A spin-3 Bose gas with collision energies 7, 0, 8, 4: bounds for all particle numbers

N bosons of spin f = 3 share one spatial mode, so each has 7 states. With n_F the number of pairs of total spin F = 0, 2, 4, 6,
H = 7 n₀ + 8 n₄ + 4 n₆.
Bound the ground-state energy E_N for every N, and the energy per pair e = lim 2E_N/N².

Bounds are rounded outwards (lower ones down, upper ones up). Gaps and percentages come from the printed numbers.

The energy per pair is linear in the fractions x_F of pairs with each F, and any condensate bounds it from above. In one Zeeman state the x_F are squared Clebsch–Gordan coefficients, and the energies are about 4 for |3⟩, 5.818 for |2⟩, 3.896 for |1⟩ and 4.602 for |0⟩. The lowest has x = (0, 2/7, 20/77, 5/11). Among all superpositions of two Zeeman states, the following have the two lowest interior minima. The state √p |3⟩ + √(1 − p) |−3⟩ has 4 p² + 4 (1 − p)² + (1360/231) p(1 − p), which is 802/231 ≤ 3.472 at p = 1/2. The state √p |2⟩ + √(1 − p) |0⟩ has (64/11) p² + (1063/231) (1 − p)² + (1040/231) p(1 − p), which is at most 3.669 at p = 0.397. A search over all 7 amplitudes finds nothing below the best of these, so e ≤ 3.472, with x ≈ (0.143, 0.298, 0.058, 0.501).

For k = 1, …, 6, the rank-k multipole's square, N + 2 Σ R_k(F) n_F with the 6j symbol R_k(F) = 7{3 3 F; 3 3 k}, isn't negative. So G_k = Σ R_k(F) x_F ≥ −1/(N − 1), which tends to 0. Minimizing over the x_F under such conditions bounds e from below. Start from e ≥ 0 at x₂ = 1, and each time impose the violated one that gains most.
1. G₄ = (198 x₀ − 99 x₂ + 97 x₄ + 9 x₆)/198 is −0.5 there. Imposing G₄ ≥ 0 gives e ≥ 2.333, at x₀ = 1/3 and x₂ = 2/3. In its place, G₁ (which was −0.75) would give 2.000.
2. G₁ = (−12 x₀ − 9 x₂ − 2 x₄ + 9 x₆)/12 is −5/6 there. Imposing G₁ ≥ 0 gives e ≥ 3.095, at x₀ = 1/7, x₂ = 1/3 and x₆ = 11/21. In its place, G₃ (which was −0.22) would give 3.095 and G₅ (which was −0.056) would give 2.575.
All 6 now hold. As Σ x_F = 1,
7 x₀ + 8 x₄ + 4 x₆ = 65/21 + (506/105) G₄ + (32/35) G₁ + (364/135) x₄,
so for every N, (65/21) N(N − 1) − (86/15) N ≤ 2E_N ≤ (802/231) N(N − 1).

Unrounded, the best condensate has G₁ = 0, G₂ ≈ 0.42, G₃ = 0, G₄ ≈ 0.045, G₅ = 0, G₆ ≈ 0.27. With its energy rounded up to 3.472, the excess of 0.377 over 3.095 comes from the certificate's terms (multiplier times value in the unrounded state), led by (506/105)·0.0455 for G₄ (58%) and (364/135)·0.0584 for x₄ (42%).

Any q of the bosons have at least the q-particle ground energy, so that energy per pair also bounds e. It can be taken for the plain H, or after subtracting the best multiples of the G_k.
q | levels | e ≥, plain | e ≥, with G_k | gap | time
2 | 4 | 0.000 | 3.095 | 31% | <1 ms
3 | 8 | 1.797 | 3.142 | 27% | 80 ms
4 | 18 | 2.461 | 3.170 | 25% | 0.2 s
6 | 58 | 2.941 | 3.230 | 20% | 0.2 s
8 | 151 | 3.113 | 3.278 | 16% | 0.3 s
12 | 676 | 3.285 | 3.333 | 12% | 2 s
Gaps are shares of 131/28 − 3.472, the gain over the mean pair energy. So 3.333 ≤ e ≤ 3.472, with the lower bound from the row q = 12, whose own certificate isn't printed. With the energy capped at that upper bound, the linear program proves that the optimal condensate has 0.048 ≤ x₀ and a spin per boson, √(12 G₁), of at most 2.23.

At finite N, the bounds on E_N are:
N | ≥ (same certificate) | ≥ (linear program at this N) | ≤ (diagonalization) | ≤ (condensate)
8 | 63.7 | 63.7 | 87.2 | 97.3
9 | 85.6 | 85.6 | 114.9 | 125.0
12 | 169.8 | 169.8 | 216.9 | 229.2
16 | 325.5 | 325.5 | 401.7 | 416.7
24 | 785.4 | 785.4 | 936.3 | 958.3